Bose–Bose mixture on the comb at filling 1/2 + 1/2

Each site of the infinite comb (a backbone of A sites, each with one B site hanging from it) holds any number of bosons a and b, with n = n_a + n_b. An A site (1/2 of all) has 2 backbone bonds and 1 tooth bond, and a B site has 1 tooth bond.
H = −Σ_backbone K_ij − Σ_tooth K_ij + Σ u_i, with K_ij = a_i†a_j + b_i†b_j + h.c. and u = 3n_a(n_a − 1) + 3n_b(n_b − 1) + (9/2)n_a n_b.
Bound e, the lowest energy per site at mean density ⟨n_a⟩ = 1/2 and ⟨n_b⟩ = 1/2.

Bounds and percentage ranges are rounded outwards (lower ends down, upper ends up). Gaps and other percentages come from the printed numbers.

Anderson's bound writes H as a sum of overlapping cluster Hamiltonians h, each at least its lowest level. A chemical potential handles the density: replacing u by v = u − 1.5n shifts e by −1.5. Each h conserves N = Σ n, so small N can be diagonalized (levels at or near the minimum are rounded down, to certified floors). For the tail of large N, h is bounded by a sum of one-site floors, since ±K_ij ≤ n_i + n_j, and minimizing over the composition gives u ≥ (21/8)n² − 3n.
A backbone bond has h = −K₁₂ + (1/3)(v₁ + v₂). On |a, b⟩, |ab, 0⟩ (symmetrized) it is [−1, −2; −2, 1/2]. For N = 0…4 the lowest levels, with their (N_a, N_b), are 0, −1.5 (1, 0), −2.3861 (1, 1), −2.36 (2, 1), −1.602 (2, 2). For whole n the floor is 0.875n² − 2.5n ≥ 2n − 5.625 on each end, so h ≥ 2N − 11.25, which is at least −1.25 from N = 5 on.
A tooth bond, from A to B, has h = −K₁₂ + (1/3)v₁ + v₂. On |0, ab⟩, |b, a⟩, |a, b⟩, |ab, 0⟩ it is [3/2, −1, −1, 0; −1, −2, 0, −1; −1, 0, −2, −1; 0, −1, −1, 1/2]. For N = 0…3 the lowest levels, with their (N_a, N_b), are 0, −2.118 (1, 0), −3.0126 (1, 1), −2.458 (2, 1). For whole n the floor is 0.875n² − 2.5n ≥ 2n − 5.625 on A and 2.625n² − 5.5n ≥ 2n − 4.875 on B, so h ≥ 2N − 10.5, which is at least −2.5 from N = 4 on.
So e ≥ 1.5 + 1/2 × (−2.3861) + 1/2 × (−3.0126) ≥ −1.200.

For the star of bonds around an A site, let h be 0.76u − 1.06n at the centre, plus the mean of 0.24u − 0.31n − K over its 2 backbone neighbours, plus u − 1.37n − K for its tooth neighbour. For N = 0…10 the lowest levels, with their (N_a, N_b), are 0, −2.331 (1, 0), −3.678 (1, 1), −4.236 (2, 1), −4.565 (2, 2), −4.5671 (3, 2), −4.322 (3, 3), −3.761 (4, 3), −2.95 (4, 4), −1.829 (5, 4), −0.464 (5, 5). For whole n the floor is 1.995n² − 5.34n ≥ 1.2n − 5.1 on the centre, 0.315n² − 1.015n ≥ 1.2n − 3.82 on each of 2 tips and 2.625n² − 5.37n ≥ 1.2n − 3.945 on one tip, so h ≥ 1.2N − 16.685, which is at least −3.485 from N = 11 on. The stars add up to H with u replaced by u − 1.37n, so e ≥ 1.37 + 1/2 × (−4.5671) ≥ −0.914.

Trial states bound e from above. The best Gutzwiller product of one-site states that was found has probabilities P(0), P(1), … ≈ 0.170, 0.600, 0.213, 0.017, <0.001, … with |⟨a⟩| = 0.66 and |⟨b⟩| = 0.66 on A, and 0.151, 0.778, 0.070, 0.001, <0.001, … with |⟨a⟩| = 0.48 and |⟨b⟩| = 0.48 on B. From its unrounded amplitudes, on-site energy 0.864 and hopping −1.502 give e ≤ −0.638. Products of clusters of 2 sites, holding all the tooth bonds, give −0.708. Matrix-product states of bond dimension 2, 4 and 8 give −0.752, −0.783 and −0.792.

In the table, a cluster's bonds first have equal weights within a class, each with its share of its ends. Then each u, n_a, n_b and bond gets its own weight. The chemical potential is optimized for every entry. Sectors up to the listed N (lower for a row's smaller clusters) are certified one by one, on symmetric states, which hold the lowest level by Perron–Frobenius. An asterisk means that the tail's floor is reached, so a higher N could do better. Gaps from the reweighted bounds to −0.792 are relative to T = 1.54, the size of the hopping energy in the matrix-product state.
clusters | sites | N ≤ | states in the largest sector | e ≥ (equal) | e ≥ (reweighted) | gap | seconds
bonds | 2, 2 | 18 | 100 | −1.199 | −1.170 | 25% | 2
pairs of adjacent bonds of one class + tooth bonds | 3, 2 | 16 | 1025 | −1.111 | −1.053* | 17% | 5
stars | 4 | 10 | 1640 | −0.922 | −0.913 | 7.9% | 2
sections 2 sites long | 4 | 10 | 1568 | −0.978 | −0.978 | 12% | 1

Once averaged over the lattice's symmetries, a state has the same ⟨n⟩, ⟨u⟩ and ⟨K⟩ throughout each class, and reweighting exploits that. The optimum of the equally weighted stars has these uncertified averages:
part | averages | its best share of the class's u or K
α: 1 A site of degree 3 | ⟨n⟩ = 1.09, ⟨u⟩ = 1.19 | 0.76
β: 2 A sites of degree 1 | ⟨n⟩ = 0.98, ⟨u⟩ = 0.69 | 0.24
γ: 1 B site of degree 1 | ⟨n⟩ = 0.95, ⟨u⟩ = 0.35 | 1.00
2 backbone bonds α–β | ⟨K⟩ = 1.70 | 1.00
1 tooth bond α–γ | ⟨K⟩ = 1.52 | 1.00
After reweighting, ⟨u⟩ = 1.08 on A sites, ⟨u⟩ = 0.33 on B sites, ⟨K⟩ = 1.76 on backbone bonds and ⟨K⟩ = 1.48 on tooth bonds. Leaving the weights of n or of u unoptimized gives −0.914 or −0.917. With all weights free, also making equivalent sites agree on every P(n) up to n = 4 adds nothing visible. At the reweighted optimum (−0.913) the 4-site cluster has N = 4 and 5 with weights 0.87 and 0.13. Thus −0.913 ≤ e ≤ −0.792, and the Gutzwiller bound is too high by 10% to 18% of T.

With the hopping scaled by s, using reweighted stars:
s | e ≥ | Gutzwiller e ≤
1/4 | −0.057 | 0.000
1/2 | −0.241 | −0.052
3/4 | −0.538 | −0.296
5/4 | −1.341 | −1.038
3/2 | −1.804 | −1.478
2 | −2.800 | −2.436
As e is concave in s, the true hopping energy at s = 1 is at least (−2.8 + 0.792)/1 = −2.008 and at most (−0.792 + 0.241)/0.5 = −1.102.